Rydberg blockade on a 17-site patch of the kagome lattice, at detuning Δ = 1

17 atoms sit on a triangular grid of spacing 1 (dots are empty):
   .   .   1   .
 .   2   .   3   .
   4   5   6   7
 8   .   9   .  10
  11  12  13  14
 .  15   .  16   .
   .   .  17   .
A radius of 1.9 blockades 44 pairs. No such pair may be doubly excited. In units of half the Rabi frequency, H = −Σ σˣᵢ − Δk on the allowed configurations, where k counts excited atoms and Δ = 1. Bound the lowest energy E₀.

Bounds, including those on Hψ/ψ, ⟨k⟩ and the cliques' levels, are rounded outwards (lower ones down, upper ones up). Widths come from the printed bounds.

Keeping the blockade only inside the cliques {1,2,6}, {3}, {4,9,11}, {5,8,12}, {7,10,14}, {13,16,17}, {15} enlarges the space, which can only lower the energy. Each clique is then a superatom whose drive grows as √size, with lowest level −(1 + √(1 + 4×3))/2 > −2.303 and −(1 + √(1 + 4×1))/2 > −1.619, so E₀ ≥ −5×2.303 − 2×1.619 = −14.753.

Off-diagonal elements are ≤ 0, so E₀ ≥ min Hψ/ψ for any ψ > 0 (Barta). The N(k) configurations with k excitations leave at most F(k) atoms free to be excited. Take ψ = 0.88ᵏ. Then Hψ/ψ (last column) is lowest for an excited set that leaves the most free:
k | N | such a set | its free atoms | F | −k/0.88 − k − 0.88F ≥
0 | 1 | {} | {1…17} | 17 | −14.96
1 | 17 | {1} | {4,5,7…17} | 13 | −13.58
2 | 92 | {2,3} | {8…17} | 10 | −13.08
3 | 198 | {2,3,8} | {9,10,13…17} | 7 | −12.57
4 | 172 | {1,10,15,16} | {4,5,8,9} | 4 | −12.07
5 | 58 | {2,3,8,9,10} | {15,16,17} | 3 | −13.33
6 | 9 | {2,3,8,9,10,15} | {16} | 1 | −13.7
7 | 1 | {2,3,8,9,10,15,16} | {} | 0 | −14.96
So this ψ gives E₀ ≥ −14.96. From above, ψ = 0.95ᵏ weights the rows by N×0.9025ᵏ ≈ 1, 15.3, 74.9, 146, 114, 34.7, 4.86, 0.488. The unrounded weights give ⟨k⟩ ≥ 3.2339, so E₀ ≤ −(1 + 2/0.95)⟨k⟩ ≤ −10.04.

Now let ψ be any function of k. Barta gives E₀ ≥ −12.83 if every ratio r(k) = ψ(k+1)/ψ(k) has F(k)r(k) ≤ 12.83 − k − k/r(k−1). Rounding each down:
  r(0) = 12.83/17 → 0.754
  r(1) = (12.83 − 1 − 1/0.754)/13 → 0.807
  r(2) = (12.83 − 2 − 2/0.807)/10 → 0.835
  r(3) = (12.83 − 3 − 3/0.835)/7 → 0.891
  r(4) = (12.83 − 4 − 4/0.891)/4 → 1.085
  r(5) = (12.83 − 5 − 5/1.085)/3 → 1.073
  r(6) = (12.83 − 6 − 6/1.073)/1 → 1.238
and finally 12.83 − 7 − 7/1.238 ≈ 0.18 ≥ 0. This is a tridiagonal eigenproblem with squared off-diagonals (k+1)F(k) = 17, 26, 30, 28, 20, 18, 7. Rayleigh's upper bound replaces F(k) by its mean (k+1)N(k+1)/N(k), giving 17, 2²×92/17 ≈ 21.6, 3²×198/92 ≈ 19.4, 4²×172/198 ≈ 13.9, 5²×58/172 ≈ 8.43, 6²×9/58 ≈ 5.59, 7²×1/9 ≈ 5.44.

Or each excited atom brings its own factor:
atoms | neighbours | factor | true occupation ≈
1, 17 | 1: {2,3,6} | 0.59 | 0.02
2, 15 | 2: {1,4,5,6} | 1.08 | 0.67
3, 16 | 3: {1,5,6,7} | 1.08 | 0.67
8 | 8: {4,5,11,12} | 1.08 | 0.70
10 | 10: {6,7,13,14} | 1.08 | 0.70
4, 11 | 4: {2,5,8,9,11} | 0.59 | 0.003
7, 14 | 7: {3,6,9,10,14} | 0.59 | 0.003
5, 12 | 5: {2,3,4,6,8,9,12} | 0.59 | 0.001
6, 13 | 6: {1,2,3,5,7,9,10,13} | 0.59 | 0.001
9 | 9: {4,5,6,7,11,12,13,14} | 1.08 | 0.68
Of the 548 configurations, none is worse than the first of these three:
  {2,3,8,9,10,15,16} excited, none free: −7 − 7/1.08 ≥ −13.482
  {1,5,7,11,13} excited, none free: −5 − 5/0.59 ≥ −13.475
  {1,5,7,11,17} excited, none free: −5 − 5/0.59 ≥ −13.475
So E₀ ≥ −13.482, against −14.96 with one factor.

Barta's and Rayleigh's bounds, each optimized separately, with parameters counted after symmetry and widths relative to the 4.446 that driving provably gains below −7:
  ψ(k), from the two tridiagonal eigenvalues (7 parameters): [−12.8233, −10.3082], 57%
  a factor per excited atom (10 parameters): [−13.4724, −11.4352], 46%
  × a function of k (16 parameters): [−12.2872, −11.4385], 19%
  × a factor per free atom (26 parameters, 0.1 s): [−11.5591, −11.4452], 2.6%
  × pair factors at distance 2 in the blockade graph (56 parameters, 0.4 s): [−11.4810, −11.4457], 0.79%
  eigenvector (all 548 configurations): [−11.4461, −11.4460]

Elsewhere ψ(k) gives [−3.56, −3.30] at Δ = −4, [−9.35, −7.60] at Δ = 0, [−17.71, −15.97] at Δ = 2 and [−140.36, −140.27] at Δ = 20. For large Δ the ends approach −7Δ − 7/Δ and −7Δ − 5.44/Δ.